Delsarte–Yudin bounds for 34 particles on the sphere S³ with the Yukawa repulsion exp(−4r)/r

N = 34 classical particles lie on the unit sphere in ℝ⁴, and r is the chord between two. The energy E sums exp(−4r)/r over all 561 pairs, and E₀ is its minimum.

Bounds are rounded outwards (lower ones down, upper ones up). Gaps come from the printed bounds, and shares of the gap are rounded so that they add up.

Write exp(−4r)/r as f(t), with t = x·y = 1 − r²/2. The zonal polynomials of S³ are P₁ = t, P₂ = (4t² − 1)/3, P₃ = 2t³ − t, P₄ = (16t⁴ − 12t² + 1)/5, P₅ = (16t⁵ − 16t³ + 3t)/3, P₆ = (64t⁶ − 80t⁴ + 24t² − 1)/7, P₇ = 16t⁷ − 24t⁵ + 10t³ − t, … By the addition theorem, each structure factor S_k = 1 + (1/17) Σ_pairs P_k(t) is a sum of squares. For h = Σ c_k P_k,
E = 578 c₀ − 17 h(1) + Σ_pairs (f − h) + 17 Σ_(k≥1) c_k S_k,
so E₀ ≥ 578 c₀ − 17 h(1) if h ≤ f and c₁, c₂, … ≥ 0.

Where should h touch f? The uniform moments are ⟨t^j⟩ = 0, 1/4, 0, 1/8, 0, 5/64, 0, … If S₁ to S_m vanished, a particle's 33 partners would have Σ t^j = 34⟨t^j⟩ − 1 = −1, 15/2, −1, 13/4, −1, 53/32, −1, … up to j = m. Rule m, the Gauss or Radau quadrature for these sums, puts w partners at each root t of a polynomial. As f's derivatives are nonnegative, its Hermite interpolant there is an h ≤ f. Each has c_k ≥ 0, and proves E₀ ≥ 17 Σ w f. The last column is the rule's own 1 + Σ w P_(m+1)(t), which no real configuration can make negative. All entries are calculated from the unrounded t and w.
m | polynomial | t (w) | f(t) | lower bound | S_(m+1)
1 | 33t + 1 | −1/33 (33) | 0.002235 | 1.25 | −10
2 | (t + 1)(64t − 13) | −1 (6.4), 0.203 (26.6) | 0.0001677, 0.005078 | 2.31 | −10
3 | 58t² + 6t − 13 | −0.528 (15.76), 0.425 (17.24) | 0.0005256, 0.01276 | 3.88 | −4.7
4 | (t + 1)(78t² − 14t − 13) | −1 (2.15), −0.328 (17.36), 0.508 (13.49) | 0.0001677, 0.0009046, 0.01904 | 4.640 | −4.1
5 | 20t³ + 6t² − 8t − 1 | −0.746 (6.97), −0.119 (15.37), 0.565 (10.66) | 0.0003034, 0.001686, 0.02568 | 5.131 | −0.97
6 | (t + 1)(112t³ + 18t² − 42t − 3) | −1 (0.62), −0.664 (7.84), −0.070 (14.37), 0.574 (10.17) | 0.0001677, 0.0003710, 0.001964, 0.02699 | 5.1969 | 2.3
At m = 7, 32t⁴ + 80t³ + 6t² − 30t − 3 has a root outside (−1, 1). Rule 6 has S₈ = 5.0, S₉ = −1.6, S₁₀ = −0.21, S₁₁ = 0.95, S₁₂ = 1.4.

For an explicit h of degree 6, round the nodes to −1, −0.65, −0.65, −0.05, −0.05, 0.55, 0.55 (doubled where h is tangent). Calculated unrounded and shown to 7 decimals, f's divided differences are
order 0: 0.0001677, 0.0003846, 0.0003846, 0.0020964, 0.0020964, 0.0237054, 0.0237054
order 1: 0.0006196, 0.0009634, 0.0028531, 0.006785, 0.0360149, 0.12629
order 2: 0.0009822, 0.0031494, 0.0065532, 0.0487166, 0.1504585
order 3: 0.0022813, 0.005673, 0.0351361, 0.1695699
order 4: 0.0035702, 0.0245526, 0.1120281
order 5: 0.013537, 0.0728963
order 6: 0.0382963
h = 0.0001677 + 0.0006196(t + 1) + 0.0009822(t + 1)(t + 0.65) + 0.0022813(t + 1)(t + 0.65)² + 0.0035702(t + 1)(t + 0.65)²(t + 0.05) + 0.013537(t + 1)(t + 0.65)²(t + 0.05)² + 0.0382963(t + 1)(t + 0.65)²(t + 0.05)²(t − 0.55)
= 0.0024571 + 0.0076758t + 0.010053t² + 0.018955t³ + 0.0603772t⁴ + 0.0843851t⁵ + 0.0382963t⁶
= 0.0155094 + 0.0435236 P₁ + 0.0576582 P₂ + 0.0516701 P₃ + 0.0338274 P₄ + 0.0158222 P₅ + 0.0041887 P₆.
Here f − h = (t + 1)(t + 0.65)²(t + 0.05)²(t − 0.55)² f⁽⁷⁾(ξ)/5040 ≥ 0, h(1) = 0.2221996 and E₀ ≥ 5.187.

Rule 6 violates S₉ ≥ 0. Linear programs go further, with h ≤ f proved in interval arithmetic.
degree | k > 6 held at S_k ≈ 0 | nearest shells t (w) with w ≥ 0.01, uncertified | lower bound | next S_k ≤ −0.002 (k ≤ 22) | seconds
9 | 9 | −0.62 (7.34), −0.06 (13.99), 0.575 (10.1) | 5.2031 | S₁₀ = −1.8 | 0.06
10 | 9, 10 | −0.416 (5.03), −0.029 (12.37), 0.577 (9.96) | 5.2134 | S₁₁ = −0.74 | 0.06
11 | 9, 10, 11 | −0.31 (5.59), −0.006 (10.8), 0.578 (9.9) | 5.2173 | – | 0.06

The best of 1000 numerical descents has, numerically, 8 kinds of site, with t from −0.922 to 0.628. Its verified energy gives 5.2173 ≤ E₀ ≤ 5.2797. Relative to the upper bound, the gap is 76% at degree 1, 56% at 2, 27% at 3, 12% at 4, 2.8% at 5, 1.6% at 6, 1.5% at 9, 1.3% at 10 and 1.2% at 11.

Of the remaining gap of 0.0624, Σ (f − h) supplies 53.4% (all shares are uncertified, and from unrounded values). Here the trial's pairs are assigned to the relaxed optimum's nearest shell in t:
r | partners, relaxed | partners, trial | share of gap
0.919 | 9.90 | 10.06 | 42.8%
1.418 | 10.8 | 8.65 | 9.3%
1.619 | 5.59 | 8.06 | 0.6%
1.848 | 5.96 | 5.29 | 0.4%
1.972 | 0.75 | 0.94 | 0.3%
The S_k supply 46.6%. Forbidding P_k at degree 11 adds the last column to the relative gap. A 0 means zero within the solvers' tolerance.
k | c_k | relaxed S_k | trial S_k | share of gap | loss
1 | 0.0449 | 0 | 3.0×10⁻⁸ | under 0.1% | 94%
2 | 0.0600 | 0 | 0.0011 | 1.7% | 69%
3 | 0.0545 | 0 | 4.6×10⁻⁵ | 0.1% | 47%
4 | 0.0364 | 0 | 0.0016 | 1.6% | 24%
5 | 0.0173 | 0 | 0.011 | 5.1% | 9.5%
6 | 0.00472 | 0 | 0.035 | 4.5% | 0.59%
7 | 0 | 2.9 | 3.5 | 0% | 0
8 | 0 | 3.3 | 1.8 | 0% | 0
9 | 0.000920 | 0 | 0.19 | 4.7% | 0.33%
10 | 0.000971 | 0 | 1.1 | 28.3% | 0.27%
11 | 0.000404 | 0 | 0.055 | 0.6% | 0.074%

No slack term can exceed the gap, so a ground state has every r ≥ 0.58 (by interval bounds on the last f − h; the trial's least is 0.862) and S₁ ≤ 0.0624/(17c₁) ≤ 0.082, or |Σx| ≤ 1.7.